Intermediate Hamiltonians for a charge with two screening lengths

In the continuum in three dimensions, H = −½∇² + V(r) in atomic units, with V(r) = −(12e^(−r) + 2e^(−4r))/r. Bound the lowest level E with ℓ = 0 and with ℓ = 1, by splitting off a solvable Coulomb Hamiltonian H₀ and projecting the rest on N functions. Errors, in brackets, are relative to the binding energy.

Bounds are rounded outwards (lower ones down, upper ones up), and the Sturmians' κ and Z in the safe direction. Errors come from the printed numbers.

Write H = H₀ + W with W > 0. By Cauchy–Schwarz, W ≥ Σ|i⟩(B⁻¹)ᵢⱼ⟨j| for any N functions, where Bᵢⱼ = ⟨i|1/W|j⟩. Bazley takes H₀'s lowest eigenstates, so the levels are bounded below by those of an N×N matrix, but capped at the first level of H₀ that is left out. Ritz's upper bound uses ⟨i|W|j⟩ in place of B⁻¹. Integrals and eigenvalues are enclosed in interval arithmetic, and errors are measured from the middle of a validated node count's interval. The tables give that matrix's lowest eigenvalue, the cap, and the resulting bounds.

For ℓ = 0, −80.061538 < E < −80.061537, and the next level is between −10.8451 and −10.8450. The base potential −14/r leaves W = 2(7 − 6e^(−r) − e^(−4r))/r. H₀'s levels begin −98, −24.5 and −98/9, and its first two reduced radial functions are r e^(−14r) and (1 − 7r)r e^(−7r). In the first, ⟨1/W⟩ ≈ 0.0559101, whose inverse 17.8859 replaces ⟨W⟩ = 241521/13456 ≈ 17.9489. For N = 2, with normalized functions, B ≈ [[0.0559101, −0.00220122], [−0.00220122, 0.0735779]] and B⁻¹ ≈ [[17.9069, 0.535720], [0.535720, 13.6071]].
N | matrix's lowest | cap | lower | Ritz | lower, next level
1 | −80.1141 | −24.5 | −80.115 (0.067%) | −80.051 (0.013%) | −24.5 (126%)
2 | −80.0972 | −98/9 | −80.098 (0.046%) | −80.0564 (0.0064%) | −10.889 (0.41%)
3 | −80.0937 | −49/8 | −80.094 (0.041%) | −80.0574 (0.0052%) | −10.889 (0.41%)
4 | −80.0923 | −3.92 | −80.093 (0.039%) | −80.0577 (0.0048%) | −10.884 (0.36%)
6 | −80.0913 | −2 | −80.092 (0.038%) | −80.0579 (0.0045%) | −10.881 (0.33%)

Bound Coulomb states are not complete, but the Sturmians Sₙ, which are r e^(−κr) times Laguerre polynomials orthonormal in the weight 1/r, are. With a base −Z/r, they make H₀ + ½κ² diagonal, with entries κ(n + 1) − Z for n = 0, 1, …. Projecting W on Sₙ/r then proves E ≥ −½κ² if that diagonal plus B⁻¹ is positive, and no omitted entry is negative. Any Z ≥ 14 keeps W positive, and Z is taken about as large as the omitted entries allow. The Ritz column uses its own κ, at which −½κ² is its result. For N = 1, κ = 12.6565 and Z = 25 give the entries −12.3435 and 0.313, and B⁻¹ ≈ 12.3435092 lifts the first to 9.2×10⁻⁶. For N = 2, κ = 12.654026 and Z = 37 give the entries −24.345974, −11.691948 and 0.962078. Then B ≈ [[0.041030116048, 0.0014326845959], [0.0014326845959, 0.039337474113]], and the sum [[0.057401792, −0.88877950], [−0.88877950, 13.761474]] has determinant 4.3×10⁻⁶.
N | κ | Z | lower | Sturmian Ritz | time
1 | 12.6565 | 25 | −80.094 (0.041%) | −79.25 (1.0%) | 40 ms
2 | 12.654026 | 37 | −80.06219 (0.00081%) | −80.047 (0.018%) | 0.1 s
From below, two Sturmians beat the best result with six bound states.

For ℓ = 1, −10.1189054 < E < −10.1189053, and the next level is between −1.040 and −1.039. With the base −14/r, H₀'s levels begin −24.5, −98/9 and −49/8, and its first two reduced radial functions are r²e^(−7r) and (1 − 7r/3)r²e^(−14r/3). In the first, ⟨1/W⟩ ≈ 0.0696657, whose inverse 14.3543 replaces ⟨W⟩ = 59735018/4100625 ≈ 14.5673. For N = 2, with normalized functions, B ≈ [[0.0696657, −0.00691054], [−0.00691054, 0.0989632]] and B⁻¹ ≈ [[14.4544, 1.00934], [1.00934, 10.1752]].
N | matrix's lowest | cap | lower | Ritz | lower, next level
1 | −10.1457 | −98/9 | −10.89 (7.6%) | −9.93 (1.9%) | −10.89 (948%)
2 | −10.1535 | −49/8 | −10.154 (0.35%) | −10.080 (0.38%) | −6.13 (490%)
3 | −10.1494 | −3.92 | −10.150 (0.31%) | −10.094 (0.25%) | −3.92 (277%)
4 | −10.1474 | −49/18 | −10.148 (0.29%) | −10.098 (0.21%) | −2.73 (163%)
6 | −10.1455 | −49/32 | −10.146 (0.27%) | −10.102 (0.17%) | −1.54 (48%)
The cap sets the lower bound on E at N = 1.

With Sturmians, the entries are κ(n + 2) − Z. For N = 1, κ = 4.67 and Z = 14 give the entries −4.66 and 0.01, and B⁻¹ ≈ 4.74548 lifts the first to 0.085. For N = 2, κ = 4.5081 and Z = 18 give the entries −8.9838, −4.4757 and 0.0324. Then B ≈ [[0.10785937, 0.020539201], [0.020539201, 0.10117292]], and the sum [[0.660360, −1.95787], [−1.95787, 5.80584]] has determinant 0.00069.
N | κ | Z | lower | Sturmian Ritz | time
1 | 4.67 | 14 | −10.91 (7.8%) | −7.5 (26%) | 40 ms
2 | 4.5081 | 18 | −10.162 (0.43%) | −9.71 (4.0%) | 0.1 s
3 | 4.4998 | 22.4 | −10.1242 (0.052%) | −10.053 (0.65%) | 0.2 s
4 | 4.49893 | 26 | −10.1202 (0.013%) | −10.107 (0.12%) | 0.2 s
6 | 4.4986519 | 35 | −10.118935 (0.00029%) | −10.11853 (0.0037%) | 0.5 s
From below, three Sturmians beat the best result with six bound states.